Electrons at fillings 2/9, 2/5 and 4/5 of the n = 3 Landau level, near a weaker dielectric

Spin-polarized electrons on the infinite plane are confined to the n = 3 Landau level, with ν particles per flux quantum. Lengths are in magnetic lengths ℓ, and energies in e²/ℓ. A half-space with 0.25 times the host's permittivity begins at distance 0.4, which gives each unit charge an image 0.6. The pair potential is v(r) = 1/r + 0.6/√(r² + 0.64), with transform v̂(k) = 2π(1 + 0.6 exp(−0.8k))/k. The level's form factor is F = 1 − (3/2)x + (3/8)x² − (1/48)x³, with x = k². We bound ε, the least interaction energy per particle less the uniform mean field, in this projected model.

Bounds are rounded outwards: lower ones and their terms down, and upper ones (the trial states' energies) up. Gaps and percentages come from the printed numbers.

The guiding centres Rⱼ have a structure factor s = ⟨|Σⱼ exp(ik·Rⱼ)|²⟩/N ≥ 0, averaged over angles and without the mean density's peak. Write x = k² and [f] = ∫s f exp(−x/2) dx. A particle has on average aₘ = 2ν − 2(−1)ᵐ + [Lₘ] ≥ 0 partners of relative angular momentum m, with Laguerre's Lₘ(x). The statistics make aₘ = 0 for even m. Pairs of holes can't be negative in number either, so aₘ ≥ 8 − 4/ν for odd m. With U = (1 − (3/2)x + (3/8)x² − (1/48)x³)² v̂/(4π), ε = ε₀ + [U]/2, where ε₀ = −½∫U exp(−x/2) dx = −0.47868, rounded down. Since s ≥ 0, any W ≤ U has [W] ≤ [U]. A certificate is a W whose moment the constraints bound from below. Interval arithmetic proves each inequality for all x > 0.

Those are the pair constraints. For three-fermion operators O, ⟨O†O + OO†⟩ ≥ 0 gives matrix conditions on the same unknowns. T2 is for a pair with odd m and a hole with angular momentum j about it, up to some m + j. Its diagonal is aₘ/4 + [ψ] ≥ 1, where ψ = 2(i!/(i + l)!) xˡ Lᵢ⁽ˡ⁾(x)² exp(−x/2), i = min(m, j) and l = |m − j|. T1 is for three particles, up to some total angular momentum, and starts with 3a₁ + a₃ ≥ 16 − 16/(3ν).

ν = 2/9.
W = 0.0708L₀ + 0.0314L₂ + 0.0083L₃ + 0.034L₄ + 0.0186L₅ + 0.0498L₆ + 0.0108L₇ = 0.2237 − 0.6911x + 1.4201x²/2 − 1.7043x³/6 + 1.252x⁴/24 − 0.5442x⁵/120 + 0.1254x⁶/720 − 0.0108x⁷/5040 ≤ U

x | 0.5 | 0.8 | 2 | 4.2 | 7 | 10 | 15
U | 0.1103 | 0.0006 | 0.1875 | 0.0142 | 0.6059 | 1.178 | 7.335
W | 0.0233 | −0.0003 | 0.1097 | 0.0141 | 0.5075 | 1.172 | 5.862

So [W] = 0.2966 − 0.4474ν + 0.0083a₃ + 0.0186a₅ + 0.0108a₇, and ε ≥ −0.47868 + 0.09858 = −0.38010.

ν = 2/5. Use T2 for m = 5 and j = 4, with ψ = (2/5)x(5 − 10x + 5x² − (5/6)x³ + (1/24)x⁴)² exp(−x/2). The optimum with pair constraints alone violates it, with a₅/4 + [ψ] = 0.634.
W = 0.0466L₀ + 0.0287L₂ + 0.0217L₄ + 0.00815L₅ + 0.0416L₆ + 0.0054L₇ + 0.0086ψ = 0.15215 − 0.47235x + 0.9778x²/2 − 1.1893x³/6 + 0.87545x⁴/24 − 0.37115x⁵/120 + 0.0794x⁶/720 − 0.0054x⁷/5040 + 0.0086ψ ≤ U

x | 0.5 | 0.8 | 2 | 4.6 | 7 | 10.3 | 15
U | 0.1103 | 0.0006 | 0.1875 | 0.00001 | 0.6059 | 1.075 | 7.335
W | 0.0174 | −0.0003 | 0.0714 | −0.0001 | 0.5284 | 1.074 | 7.314

So [W] = 0.2587 − 0.3043ν + 0.006a₅ + 0.0054a₇ + 0.0086(a₅/4 + [ψ] − 1), and ε ≥ −0.47868 + 0.06849 = −0.41019.

ν = 4/5.
W = 0.074L₀ + 0.03L₂ + 0.009L₃ + 0.036L₄ + 0.021L₅ + 0.051L₆ + 0.012L₇ = 0.233 − 0.726x + 1.5x²/2 − 1.803x³/6 + 1.326x⁴/24 − 0.579x⁵/120 + 0.135x⁶/720 − 0.012x⁷/5040 ≤ U

x | 0.5 | 0.9 | 2 | 4.1 | 7 | 9.9 | 15
U | 0.1103 | 0.0025 | 0.1875 | 0.0220 | 0.6059 | 1.205 | 7.335
W | 0.0232 | 0.0015 | 0.1183 | 0.0197 | 0.4893 | 1.190 | 5.887

So [W] = 0.0512 + 0.009(a₃ − 3) + 0.021(a₅ − 3) + 0.012(a₇ − 3), and ε ≥ −0.47868 + 0.02560 = −0.45308.

Upper bounds come from Hartree–Fock states. Uniform occupation gives νε₀, and each density wave adds its direct energy less its exchange.

State | ν = 2/9 | ν = 2/5 | ν = 4/5
uniform occupation | −0.1063 | −0.1914 | −0.3829
stripes | −0.3189 (period 7.1) | −0.3701 (period 7.2) | −0.4365 (period 7.1)
triangular Wigner crystal | −0.3075 | −0.3458 | −0.4364 (of holes)
triangular crystal of 2-particle bubbles | −0.3442 | −0.3489 | −0.4434 (of holes)
triangular crystal of 3-particle bubbles | −0.3205 | −0.3711 | −0.4338 (of holes)
triangular crystal of 4-particle bubbles | −0.2646 | −0.3742 | −0.4171 (of holes)
triangular crystal of 5-particle bubbles | – | −0.3622 | –

Optimized lower bounds follow, first from the pair constraints up to a given m, and last with one group of them left out.

Constraints | ν = 2/9 | ν = 2/5 | ν = 4/5 | Time
s ≥ 0 alone | −0.4787 | −0.4787 | −0.4787 | –
m ≤ 1 | −0.4787 | −0.4787 | −0.4787 | 0.05 s
m ≤ 3 | −0.4787 | −0.4787 | −0.4787 | 0.05 s
m ≤ 5 | −0.4787 | −0.4787 | −0.4787 | 0.05 s
m ≤ 7 | −0.3798 | −0.4113 | −0.4527 | 0.07 s
m ≤ 11 | −0.3689 | −0.4103 | −0.4495 | 0.2 s
m ≤ 15 | −0.3687 | −0.4102 | −0.4494 | 0.2 s
m ≤ 19 | −0.3685 | −0.4102 | −0.4494 | 0.2 s
pairs and T1 to 15 | −0.3685 | −0.4040 | −0.4494 | 0.2 s
pairs and T2 to 4 | −0.3685 | −0.4102 | −0.4494 | 0.2 s
pairs and T2 to 10 | −0.3676 | −0.3998 | −0.4493 | 0.6 s
pairs and T1 to 15 and T2 to 16 | −0.3667 | −0.3973 | −0.4491 | 1.6 s
m ≤ 19 without the statistics' zeros | −0.3688 | −0.4103 | −0.4494 | –
m ≤ 19 without aₘ ≥ 0 | −0.3963 | −0.4151 | −0.4494 | –
m ≤ 19 without hole pairs | – | – | −0.4575 | –

With gaps relative to the best trial state's gain over uniform occupation:
At ν = 2/9, −0.3667 ≤ ε ≤ −0.3442 (9.5%); T1 and T2 close 7.4% of the gap that pairs leave.
At ν = 2/5, −0.3973 ≤ ε ≤ −0.3742 (13%); T1 and T2 close 36% of the gap that pairs leave.
At ν = 4/5, −0.4491 ≤ ε ≤ −0.4434 (9.4%); T1 and T2 close 5.0% of the gap that pairs leave.

The first amplitudes at the relaxations' optima are uncertified, and 0 means under 0.0005.

m | 1 | 3 | 5 | 7
pseudopotential Vₘ | 0.506 | 0.446 | 0.406 | 0.351
ν = 2/9: aₘ with pair constraints | 0.92 | 0 | 0 | 0
with T1 and T2 | 0.97 | 0 | 0 | 0
in the best trial state | 1.00 | 0.02 | 0.12 | 0.41
ν = 2/5: aₘ with pair constraints | 2.03 | 0.87 | 0 | 0
with T1 and T2 | 1.79 | 0.95 | 0.56 | 0.33
in the best trial state | 1.82 | 1.04 | 0.90 | 1.04
ν = 4/5: aₘ with pair constraints | 3.18 | 3.00 | 3.00 | 3.00
with T1 and T2 | 3.17 | 3.00 | 3.00 | 3.00
in the best trial state | 3.25 | 3.00 | 3.01 | 3.05